Positive kernels for the spin-3/2 chain with Heisenberg couplings 1/r², short-range Heisenberg bonds and single-ion anisotropy

Each site n ∈ ℤ has a spin Sₙ of length 3/2 (ħ = 1), and

H = Σₙ Σᵣ J(r) Sₙ·Sₙ₊ᵣ + Σₙ [−1.5 Sₙ·Sₙ₊₁ + 0.5 (Sᶻₙ)²],

with J(r) = 1/r² for every r ≥ 1. Bound the ground-state energy per site, e, with no cut-off on the range.

Bounds are rounded outwards (lower ones down, upper ones up), and each term of a lower bound, such as the self-energy, is rounded down. Gaps and percentages come from the printed numbers.

For a block of ℓ adjacent spins with total spin T, let Q(ℓ) = T² ≥ 0. Summed over positions, it holds each pair at distance r < ℓ with weight 2(ℓ − r), and each Sₙ² with weight ℓ. Since J = 1, 1/4, 1/9, 1/16, 1/25, 1/36, … is convex, the numbers a(ℓ) = [J(ℓ − 1) − 2J(ℓ) + J(ℓ + 1)]/2 are positive: a(4) = 47/3600, a(5) = 37/7200, a(6) ≈ 0.00243, a(7) ≈ 0.00129, …. Per site, the sum of a(ℓ)Q(ℓ) over ℓ ≥ 4 is ½G(0) Sₙ² + Σᵣ G(r) Sₙ·Sₙ₊ᵣ, where G equals J for r ≥ 3 and continues inwards along a straight line, G(2) = 23/144, G(1) = 5/24 and G(0) = 37/144. G is called a positive kernel because this operator is nonnegative. Odd blocks have half-integer spin and Q ≥ 3/4, so it is even at least (3/4)[a(5) + a(7) + …] ≥ 0.0055.

Taking that operator out of H leaves J − G = 19/24 at r = 1 and 13/144 at r = 2, the short-range terms, and the self-energy −(37/288) Sₙ² = −185/384. Apart from that constant, this is the sum of the translates of

K = −(17/48) (S₁·S₂ + S₂·S₃) + (13/144) S₁·S₃ + (1/6) [(Sᶻ₁)² + (Sᶻ₂)² + (Sᶻ₃)²],

and so at least K's lowest level per site. The sectors of K begin at −1.14222 for total Sᶻ = ±½ (12 states), −1.052 for ±3/2 (10), −0.867 for ±5/2 (6), −115/192 ≈ −0.599 for ±7/2 (3) and −17/64 ≈ −0.266 for ±9/2 (1). So e ≥ −1.1423 − 0.4818 + 0.0055 = −1.6186.

A matrix-product state of bond dimension 24, with blocks of over 49 spins bounded piecewise by Cauchy–Schwarz, gives e ≤ −0.839. It has ⟨Q(4)⟩ = 17.32, ⟨Q(5)⟩ = 14.91, ⟨Q(6)⟩ = 11.15, ⟨Q(7)⟩ = 9.47 and ⟨Q(12)⟩ = 21.38. Its Σ a(ℓ)[⟨Q(ℓ)⟩ − min Q(ℓ)] over 4 ≤ ℓ ≤ 49 is 0.38, which is 49% of the gap from −0.839 down to −1.6186.

Using only blocks with ℓ ≥ 6 gives G(0), …, G(4) ≈ 0.1011, 0.0889, 0.0767, 0.0644, 0.0522, so J − G ≈ 0.9111, 0.1733, 0.0467, 0.0103. Sharing each remaining term unevenly among its copies on five spins gives

K = −0.1 S₁·S₂ − 0.19445 S₂·S₃ − 0.19445 S₃·S₄ − 0.1 S₄·S₅ + 0.06 S₁·S₃ + 0.0533 S₂·S₄ + 0.06 S₃·S₅ + 0.02335 S₁·S₄ + 0.02335 S₂·S₅ + 0.0103 S₁·S₅ + 0.06 (Sᶻ₁)² + 0.12 (Sᶻ₂)² + 0.14 (Sᶻ₃)² + 0.12 (Sᶻ₄)² + 0.06 (Sᶻ₅)².

The lowest sectors of K begin at −0.7814 for total Sᶻ = ±½, −0.748 for ±3/2, −0.676 for ±5/2 and −0.549 for ±7/2. So e ≥ −0.7814 − 0.1896 (self-energy) + 0.0016 (odd blocks) − 0.0004 (rounding of the couplings) = −0.9698.

Below, couplings that fit in a cluster are bounded by minimizing over density matrices with equal left and right marginals. The longer ones are each set to their least value, −3.75 J(r), or absorbed in a kernel that equals J at those distances. It is the straight line, or an optimized one that may hold any squares of weighted sums of 25 adjacent spins and reweight the odd blocks. A gap is the distance to −0.839 as a fraction of that bound's depth below the infinite-temperature energy of 0.625.

spins | ΣJ beyond the cluster | bond by bond | gap | straight line | gap | optimized | gap | its time
3 | 0.39 | −2.155 | 90% | −1.608 | 53% | −1.042 | 14% | 0.3 s
4 | 0.28 | −1.972 | 77% | −1.092 | 17% | −0.965 | 8.6% | 0.7 s
5 | 0.22 | −1.810 | 66% | −0.964 | 8.5% | −0.931 | 6.3% | 24 s

Altogether −0.931 ≤ e ≤ −0.839. The lower bound comes from the table's optimized entry for five spins, by a separate certificate that is not printed. On five spins the optimized kernel leaves a gap of 0.092, 11 times smaller than the 0.971 from bounding far bonds one by one. The kernels there, and the uncertified means of Sₙ·Sₙ₊ᵣ, are:

r | J | straight-line G | optimized G | mean with the optimized G | in the trial state
0 | – | 0.101 | 0.078 | – | –
1 | 1.0 | 0.089 | 0.070 | 1.347 | 1.370
2 | 0.25 | 0.077 | 0.064 | −0.588 | −0.493
3 | 0.11 | 0.064 | 0.056 | −2.182 | −1.961
4 | 0.063 | 0.052 | 0.047 | −2.158 | −2.000